The low levels of an electron and 8 charges in a centred pentagonal bipyramid

Centre 1 (charge 4) is at (0,0,0); centres 2–6 (charge −0.1) are at height z = 0, 4 from the z axis, at azimuths 0°, 72°, …, 288°; centre 7 (charge −0.1) is at (0,0,4); centre 8 (charge −0.1) is at (0,0,−4). They are held fixed. An electron in ℝ³, at distances r₁, …, r₈ from them, has H = −½Δ − 4/r₁ + 0.1/r₂ + … + 0.1/r₈ in atomic units. Which levels lie below −0.5, and in what order?

Bounds are rounded outwards (lower ones down, upper ones up). Gaps come from the printed bounds.

The point group D₅h makes the sites within {2–6} and {7,8} equivalent. Its 8 symmetry sectors are named here by a function that belongs to each, about the centroid, (s) being the invariant one and φ the azimuth; (x,y), (xy), (xz) and (xyz) are 2-fold. The second level of (s) is called 2(s). One s orbital on each of the 8 sites spans 3×(s), (x,y), (z) and (xy), and the 24 p orbitals span 2×(s), 4×(x,y), 3×(z), 2×(xy), 2×(xz), (xyz) and (sin 5φ).

Charge 4 alone has shells at −8, −2 and −8/9, and the others add 0.175 at its site. First-order perturbation theory within each shell is uncertified, and its states, described in brackets, needn't resemble the true ones. Matched to each sector's levels by rank, it puts 1(s) (1s) near −7.825, 1(z) (2p) near −1.826, 2(s) (2s) near −1.825, 1(x,y) (2p) near −1.825, 2(z) (3p) near −0.7218, 3(s) (mostly 3s) near −0.7218, 1(xz) (3d) near −0.7213, 2(x,y) (3p) near −0.7178, 1(xy) (3d) near −0.7134 and 4(s) (mostly 3d) near −0.7102.

By Birman–Schwinger, the levels below −(1)²/2 are as many as the eigenvalues above 1 of Σ ZᵢPᵢₙ/n, where Zᵢ is site i's charge and Pᵢₙ projects on its shell n of Sturmians (hydrogen orbitals with exponent 1) in the inner product of −½Δ + 0.5. Past shell N, 0 ≤ 1/n ≤ 1/(N+1). The count is largest with 1/(N+1) for the charge 4 and 0 for the negative ones, and smallest the other way round. The larger count is finite once 4/(N+1) < 1, from N = 4 on. Interval arithmetic gives these numbers of levels in each sector, and of states in all:
N | (s) | (x,y) | (z) | (xy) | (xz) | others | states | time
2 | ≥2 | ≥1 | ≥1 | ≥0 | ≥0 | ≥0 | ≥5 | 10 ms
3 | ≥4 | ≥2 | ≥2 | ≥1 | ≥1 | ≥0 | ≥14 | 20 ms
4 | 4 | 2 | 2 | 1 | 1 | 0 | 14 | 40 ms
So exactly 14 states, not counting spin, lie below −0.5.

Moving the exponent from 1 until a count changes encloses each level E.
level | N=4 (0.2 s) | N=8 (0.5 s) | N=12 (3.1 s) | functions | last gap/(−E)
1(s) | [−8.00, −7.44] | [−7.99, −7.69] | [−7.92, −7.76] | 372 | 2%
2(s) | [−1.94, −1.70] | [−1.855, −1.774] | [−1.850, −1.797] | 372 | 3%
3(s) | [−0.819, −0.672] | [−0.735, −0.706] | [−0.732, −0.711] | 372 | 3%
4(s) | [−0.795, −0.660] | [−0.731, −0.694] | [−0.716, −0.705] | 372 | 2%
1(x,y) | [−1.98, −1.72] | [−1.881, −1.802] | [−1.844, −1.817] | 567 | 1%
2(x,y) | [−0.786, −0.660] | [−0.748, −0.700] | [−0.735, −0.711] | 567 | 3%
1(z) | [−1.99, −1.72] | [−1.881, −1.803] | [−1.845, −1.818] | 319 | 1%
2(z) | [−0.789, −0.664] | [−0.752, −0.704] | [−0.738, −0.715] | 319 | 3%
1(xy) | [−0.820, −0.674] | [−0.735, −0.708] | [−0.7187, −0.7125] | 559 | 0.9%
1(xz) | [−0.829, −0.684] | [−0.742, −0.716] | [−0.7263, −0.7204] | 473 | 0.8%
Of 37 pairs of levels in different sectors, these columns order 20, 20 and 22. N = 12 proves 1(s) < (2(s), 1(z), 1(x,y), not fully ordered) < (2(z), 2(x,y), 3(s), 1(xz), 1(xy), 4(s), not fully ordered).

The counts are also what Lehmann's method needs. If (H−λ)(H+0.5) is negative on the span of m independent trial functions of a sector, the top m of its counted levels lie above λ. With Ritz's upper bounds, even-tempered s, p, d and f Gaussians of that symmetry give
1(s) in [−7.82533, −7.82498], 2(s) in [−1.82532, −1.82499], 3(s) in [−0.72362, −0.72281] and 4(s) in [−0.71109, −0.71057] (180 functions, 21 s);
1(x,y) in [−1.82485, −1.82470] and 2(x,y) in [−0.71909, −0.71869] (154 functions, 53 s);
1(z) in [−1.82572, −1.82557] and 2(z) in [−0.72306, −0.72266] (113 functions, 13 s);
1(xy) in [−0.71434, −0.71377] (137 functions, 47 s);
1(xz) in [−0.72230, −0.72162] (82 functions, 59 s).
Taking the better of each pair of bounds, 1(s) < 1(z) < 2(s) < 1(x,y) < (3(s), 2(z), overlapping) < 1(xz) < 2(x,y) < 1(xy) < 4(s).

The first excitation, to 1(z), costs between 5.99 and 6.00. Among the pairs of levels in different sectors that the first-order estimate orders, these bounds confirm 35 and reverse none.

With all lengths times 1.5, N = 12 gives 1(s) in [−8.00, −7.78], 1(z) in [−1.921, −1.867], 2(s) in [−1.903, −1.847], 1(x,y) in [−1.921, −1.867], 3(s) in [−0.785, −0.768], 2(z) in [−0.793, −0.760], 1(xz) in [−0.786, −0.770], 2(x,y) in [−0.792, −0.758], 1(xy) in [−0.785, −0.768] and 4(s) in [−0.780, −0.753]. These enclosures don't show that any pair changes order.